Covering a molecule with small reduced density matrices: 6 electrons in 7 orbitals of dimethylzinc with its C1–Zn–C3 angle at 95°

Dimethylzinc (C₂H₆Zn, SMILES C[Zn]C, with its heavy atoms numbered from the left), with its C1–Zn–C3 angle set to 95°. Its heavy atoms lie in the xy plane. Bond lengths in Å: C1–Zn, Zn–C3 2.04. We keep 6 electrons in 7 atom-centred combinations of RHF/def2-SVP orbitals, and freeze the other 42. They are 1 = d(Zn), 2 = sp(C1→Zn), 3 = sp(Zn→C1), 4 = sp(Zn→C3), 5 = sp(C3→Zn), 6 = py(Zn), 7 = pz(Zn).

H = Σ h_pq E_pq + ½ Σ (pq|rs)(E_pq E_rs − δ_qr E_ps), where E_pq = a_p†a_q + b_p†b_q, and a and b annihilate up and down electrons. Our bounds are for this finite model, defined by these rounded integrals, with h_pq = h_qp, (pq|rs) = (qp|rs) = (rs|pq) and all others zero. Repulsion integrals under 5 were replaced by their mean field. All energies are in millihartree.
h11 = −3360, h22 = −1860, h33 = −1847, h44 = −1839, h55 = −1866, h66 = −1565, h77 = −1679, h12 = 1, h13 = −3, h14 = −104, h15 = −9, h16 = 31, h23 = −267, h24 = −35, h25 = 2, h26 = −117, h34 = −184, h35 = −36, h36 = 14, h45 = −270, h46 = 13, h56 = −119
(11|11) = 1132, (11|22) = 300, (11|33) = 443, (11|44) = 441, (11|55) = 302, (11|66) = 370, (11|77) = 397, (22|22) = 720, (22|33) = 352, (22|44) = 224, (22|55) = 200, (22|66) = 232, (22|77) = 254, (33|33) = 410, (33|44) = 284, (33|55) = 225, (33|66) = 295, (33|77) = 321, (44|44) = 408, (44|55) = 352, (44|66) = 295, (44|77) = 321, (55|55) = 720, (55|66) = 234, (55|77) = 254, (66|66) = 324, (66|77) = 289, (77|77) = 342
(13|13) = 10, (14|14) = 12, (16|16) = 5, (17|17) = 5, (23|23) = 14, (34|34) = 17, (36|36) = 34, (37|37) = 49, (45|45) = 14, (46|46) = 35, (47|47) = 50, (67|67) = 22
(11|13) = 11, (11|14) = 52, (11|15) = −22, (11|16) = −11, (11|23) = 15, (11|26) = 6, (11|34) = 25, (11|36) = 5, (11|45) = 16, (11|46) = 7, (11|56) = 7, (22|16) = −12, (22|23) = −19, (22|24) = −11, (22|25) = 6, (22|26) = 8, (22|34) = 17, (22|36) = 35, (22|46) = 35, (33|13) = 13, (33|16) = −10, (33|23) = 21, (33|26) = 12, (33|34) = 8, (33|45) = 6, (33|46) = 22, (44|13) = −6, (44|14) = 18, (44|23) = 6, (44|34) = 9, (44|36) = 22, (44|45) = 21, (44|46) = −5, (44|56) = 12, (55|13) = −8, (55|14) = 16, (55|15) = 8, (55|25) = 6, (55|34) = 17, (55|35) = −11, (55|36) = 36, (55|45) = −19, (55|46) = 35, (55|56) = 8, (66|23) = 7, (66|34) = 5, (66|36) = −14, (66|45) = 8, (66|46) = −14, (77|23) = 9, (77|34) = 17, (77|45) = 9
(13|34) = −6, (13|36) = −8, (16|46) = −8, (17|37) = −9, (17|47) = −10, (23|26) = 5, (34|36) = 15, (34|46) = 15, (36|46) = 13, (36|56) = 5, (37|47) = 28, (37|67) = −7, (45|56) = 5, (47|67) = −7

We want to raise a lower bound on the energy E of the lowest singlet by treating small clusters of orbitals exactly. Which clusters should they be, and how much does it matter that they agree where they overlap? The variational 2-RDM (two-electron reduced density matrix) lower bound, or bootstrap, is a semidefinite program. Its unknowns are the one- and two-body moments (expectation values), and it minimizes ⟨H⟩ under conditions that the true state meets. The moments that it finds, the minimizer, need not be those of any state. They can be taken real, and averaged over spin rotations and the changes of orbitals' signs that leave H unchanged. We start with the sum rules ⟨N⟩ = 6, ⟨E_pq N⟩ = 6⟨E_pq⟩ and ⟨S²⟩ = 0, and with ⟨O†O⟩ ≥ 0 for every O that removes two electrons (the P condition), adds two (Q) or moves one (G). At each step we try several further conditions, and keep the cheapest that gains at least three quarters as much as the best.

For orbital 1, say, n1 = E11, m1 = 2 − n1, q1 = n1 − 1, S1 is its spin, and s1 and d1 project on single and double occupation. A configuration lists the number of electrons in each orbital. The upper bound comes from a trial state, here the lowest singlet eigenvector, at −9253.909. Its main configurations, with their weights rounded down, are 2111100 26.8%, 2201100 20.8%, 2110200 20.7%, 2200200 14.5%, 2112000 2.9%, 2021100 2.9%. Numbers are computed in floating point unless they are called proved. Proved bounds are rounded outwards. Unproved energies and gains can be off by 1 in their last digit, as we round them so that they add up. Working uses the printed numbers, an expectation value given without working uses the unrounded moments, and a 0 may be a small number rounded.

Step 1. P, Q and G give −9255.287, which leaves a gap of 1.378. We show a few of the moments, rounded, in units of 10⁻⁵. We mostly pick ones that differ a lot from the trial state's, or that a test below depends on.
moment | meaning | trial state | minimizer
d7 | pz(Zn) doubly occupied | 143 | 212
S2·S4 | spin correlation of sp(C1→Zn) and sp(Zn→C3) | 877 | 1112
S2·S5 | spin correlation of sp(C1→Zn) and sp(C3→Zn) | −3573 | −3967
S3·S5 | spin correlation of sp(Zn→C1) and sp(C3→Zn) | 856 | 1112
S6·S7 | spin correlation of py(Zn) and pz(Zn) | 0 | 13
E43 | an electron from sp(Zn→C1) to sp(Zn→C3) | 20939 | 21428
E63 | an electron from sp(Zn→C1) to py(Zn) | −3305 | −3521
Against the trial state, the minimizer changes the terms of H that move no electrons by +0.08. Among the others, it saves most on moving an electron from sp(Zn→C1) to sp(Zn→C3) (−0.91), then an electron from sp(Zn→C1) to py(Zn) (−0.58), then an electron from sp(Zn→C3) to py(Zn) (−0.52).

Erdahl's T1 condition is ⟨O†O + OO†⟩ ≥ 0 for any sum O of products of three annihilators. The three-body terms cancel. T2 is like T1, but for products of a creator followed by two annihilators. The negative eigenvalues of the whole T1 matrix, over spin orbitals, add up to −3192 in those units, with most weight on products of the orbitals 234 (6%), 345 (6%), 557 (5%) and 227 (5%). Those of T2 add up to −20893, led by 5†23 (3%), 2†45 (3%), 3†45 (2%) and 4†23 (2%).

To find the numbered tests, we scan thousands of simple inequalities at the minimizer, and pick a few that it breaks, favouring short ones with a large estimated gain.

(1) The spin of py(Zn) can couple to pz(Zn) only while that holds one electron, and S6·S7 is −¾ in a singlet and ¼ in a triplet. So S6·S7 ≤ ¼ s7.
⟨¼ s7 − S6·S7⟩ = ¼(7) − 13 = −11.25, which is impossible. The trial state gives 0.

We can ask that a few orbitals have a positive reduced density matrix, with only the electron numbers and spins that the other orbitals can complete. Its higher moments are new unknowns, shared with any other condition on those orbitals.
A condition's cost is its number of Lagrange multipliers: one for an equation or inequality, and r(r + 1)/2 for each spin block with r rows, which makes 3724 for P, Q and G. Its least eigenvalue is that of its matrix at the current minimizer, in the moments' units, with a row for each distinct product of operators. Its gain is the rise in the bound when we add it and solve again. A density matrix has a row for each allowed state. Higher moments are chosen to make the least eigenvalue as large as possible, even where kept conditions share them.
We rank the small sets of orbitals by an estimate of their gain, and try the leading ones and a few others. Once we have kept two sets of four orbitals, we rank only sets of three, and try a set of four only if a test points to it or it was a runner-up in the last step.
condition | cost | least eigenvalue | gain
density matrix of {6,7} | 15 | −5.7 | 0.010
density matrix of {2,6,7} | 105 | −1.7 | 0.011
density matrix of {3,4,7} | 105 | −5.3 | 0.099
density matrix of {3,6,7} | 105 | −2.3 | 0.013
density matrix of {4,6,7} | 105 | −1.8 | 0.011
density matrix of {2,3,4,5} | 902 | −6.5 | 0.658
density matrix of {2,4,5,6} | 902 | −3.5 | 0.562
We keep the density matrix of {2,3,4,5}, and the gap falls to 0.720.

T2′ extends T2 by letting each of its two squares add its own single annihilators, on any of the same orbitals, to O. Braces limit O to some orbitals. Doublet or quartet limits O to that spin. An independent density matrix keeps its higher moments to itself, which matters only if it has two or more orbitals in common with another. Three-positivity is ⟨O†O⟩ ≥ 0 for every O with terms of degree one and three, with the three-body moments as new unknowns.
How much of that density matrix was needed? Each of these follows from it, and is tried in its place.
condition | cost | least eigenvalue | gain | part of its gain
T1 on {2,3,4,5} | 220 | −68 | 0.047 | 7%
quartet T2 on {2,3,4,5} | 300 | −96 | 0.139 | 21%
density matrices of {2,3,4}, {2,3,5}, {2,4,5} and {3,4,5} | 420 | −7.1 | 0.416 | 63%
independent density matrices of {2,3,4}, {2,3,5}, {2,4,5} and {3,4,5} | 420 | – | 0.329 | 50%
T2′ on {2,3,4,5} | 2928 | −290 | 0.366 | 56%
T1 on {2,3,4,5} plus T2′ on {2,3,4,5} | 3148 | – | 0.366 | 56%
three-positivity on {2,3,4,5} | 5732 | −279 | 0.621 | 94%

Step 2.
moment | meaning | trial state | minimizer
d7 | pz(Zn) doubly occupied | 143 | 163
m1 | holes in d(Zn) | 56 | 138
n6 | electrons in py(Zn) | 879 | 1083
S5·S7 | spin correlation of sp(C3→Zn) and pz(Zn) | 0 | −25
E64 | an electron from sp(Zn→C3) to py(Zn) | −3620 | −3795

(2) The spin of pz(Zn) can't pair fully with sp(C1→Zn) and sp(C3→Zn) at once. They have spin j ≤ 1, and its product with a spin ½ is at least −(j + 1)/2. So S7·(S2 + S5) ≥ −s7.
⟨s7 + S2·S7 + S5·S7⟩ = 10 + (−22) + (−25) = −37, which is impossible. The trial state gives 0.

(3) W = S2·S7 − 3 S6·S7 vanishes unless pz(Zn) has an unpaired electron. If only orbital 2 has one too, W ≥ −¾, and if only 6 has, W ≥ −¾. If both have, W is −½ in the quartet and ½ ± ½√13 in the doublets. So, rounding down, W ≥ −(11/8) s7.
⟨(11/8) s7 + S2·S7 − 3 S6·S7⟩ = (11/8)(10) + (−22) − 3(14) ≈ −50, which is impossible. The trial state gives 0.

condition | cost | least eigenvalue | gain if independent | gain
density matrix of {2,5,7} | 105 | −1.4 | 0.037 | 0.037
density matrix of {2,6,7} | 105 | −1.6 | – | 0.021
density matrix of {3,4,6} | 105 | 1.4 | 0.000 | 0.000
density matrix of {3,4,7} | 105 | −2.0 | 0.030 | 0.030
density matrix of {3,6,7} | 105 | −1.7 | – | 0.027
density matrix of {4,6,7} | 105 | −1.5 | – | 0.026
density matrix of {5,6,7} | 105 | −1.6 | – | 0.024
density matrix of {2,3,5,6} | 902 | −1.5 | 0.191 | 0.242
density matrix of {2,4,5,6} | 902 | −1.5 | 0.167 | 0.224
density matrix of {2,5,6,7} | 902 | −0.57 | 0.039 | 0.040
We keep the density matrix of {2,3,5,6}, and the gap falls to 0.478.

Step 3.
moment | meaning | trial state | minimizer
d7 | pz(Zn) doubly occupied | 143 | 159
m1 | holes in d(Zn) | 56 | 123
S2·S7 | spin correlation of sp(C1→Zn) and pz(Zn) | 0 | −31
E63 | an electron from sp(Zn→C1) to py(Zn) | −3305 | −3423
E64 | an electron from sp(Zn→C3) to py(Zn) | −3620 | −3756

The negative eigenvalues of T1 add up to −943, led by 145 (7%), 136 (7%), 123 (6%) and 227 (6%). Those of T2 add up to −5693, led by 7†27 (2%), 6†45 (2%), 5†14 (2%) and 7†57 (2%).

(4) An odd number of electrons in sp(C1→Zn) leaves a net spin. With Y = q2 and T = S2 + 2 S7, Y + 2Tz is odd, so its square is at least 1, and averaging over rotations gives 3Y² + 4T² ≥ 3.
⟨Y²⟩ = ⟨1 − s2⟩ = 100000 − 54434 = 45566
⟨T²⟩ = ⟨¾ s2 + 3 s7 + 4 S2·S7⟩ = ¾(54434) + 3(17) + 4(−31) = 40752.5
⟨3Y² + 4T² − 3⟩ = 3(45566) + 4(40752.5) − 300000 = −292, which is impossible. The trial state gives 0.

condition | cost | least eigenvalue | gain if independent | gain
density matrix of {2,7} | 15 | −3.2 | – | 0.012
density matrix of {1,2,7} | 105 | −0.80 | – | 0.013
density matrix of {2,3,7} | 105 | −2.4 | 0.040 | 0.041
density matrix of {2,5,7} | 105 | −1.5 | 0.046 | 0.046
density matrix of {3,4,7} | 105 | −2.0 | 0.036 | 0.036
density matrix of {2,4,5,6} | 902 | −0.88 | 0.100 | 0.177
We keep the density matrix of {2,4,5,6}, and the gap falls to 0.301.

Step 4.
moment | meaning | trial state | minimizer
d7 | pz(Zn) doubly occupied | 143 | 155
m1 | holes in d(Zn) | 56 | 101
S2·S7 | spin correlation of sp(C1→Zn) and pz(Zn) | 0 | −18
S3·S7 | spin correlation of sp(Zn→C1) and pz(Zn) | 0 | 13
E64 | an electron from sp(Zn→C3) to py(Zn) | −3620 | −3697
Against the trial state, the minimizer changes the terms of H that move no electrons by +0.25. Among the others, it saves most on moving an electron from sp(Zn→C3) to py(Zn) (−0.20), then an electron from sp(Zn→C1) to py(Zn) (−0.15), then an electron from d(Zn) to sp(C3→Zn) (−0.13).

(5) W = S2·S7 − 2 S3·S7 vanishes unless pz(Zn) has an unpaired electron. If only orbital 2 has one too, W ≥ −¾, and if only 3 has, W ≥ −½. If both have, W is −¼ in the quartet and ¼ ± ½√7 in the doublets. So, rounding down, W ≥ −(9/8) s7.
⟨(9/8) s7 + S2·S7 − 2 S3·S7⟩ = (9/8)(9) + (−18) − 2(13) ≈ −34, which is impossible. The trial state gives 0.

condition | cost | least eigenvalue | gain if independent | gain
density matrix of {1,4,7} | 105 | −0.91 | – | 0.007
density matrix of {2,3,7} | 105 | −1.8 | 0.030 | 0.030
density matrix of {2,5,7} | 105 | −1.0 | 0.027 | 0.027
density matrix of {3,4,7} | 105 | −1.6 | 0.031 | 0.031
We keep the density matrix of {3,4,7}, and the gap falls to 0.270.

In one more step we solve with 5 conditions, but the one that we would keep narrows the gap by only 4%. We stop without it.

These four additions cost 2811. Leaving out each addition in turn would lose 0.244, 0.194, 0.172 and 0.031. For comparison, P, Q and G would leave 0.874 with the density matrices of all triples at a cost of 3675, or 0.368 with all of T1 at a cost of 6958, or 0.015 with all of T2′ at a cost of 74781.

For the conditions that we kept, the Lagrange multipliers write H as a constant plus terms with nonnegative expectation values (a sum-of-squares certificate, too long to print). Rounding them and the trial state, checking in exact arithmetic and rounding the result outwards proves −9254.180 ≤ E ≤ −9253.909.
Evaluating the certificate in the trial state shows where the remaining gap is, rounded so as to add up: 0.023 in P, 0.040 in Q, 0.137 in G, 0.024 in the density matrix of {2,3,4,5}, 0.022 in the density matrix of {2,3,5,6} and 0.024 in the density matrix of {2,4,5,6}. The other condition has under 0.001.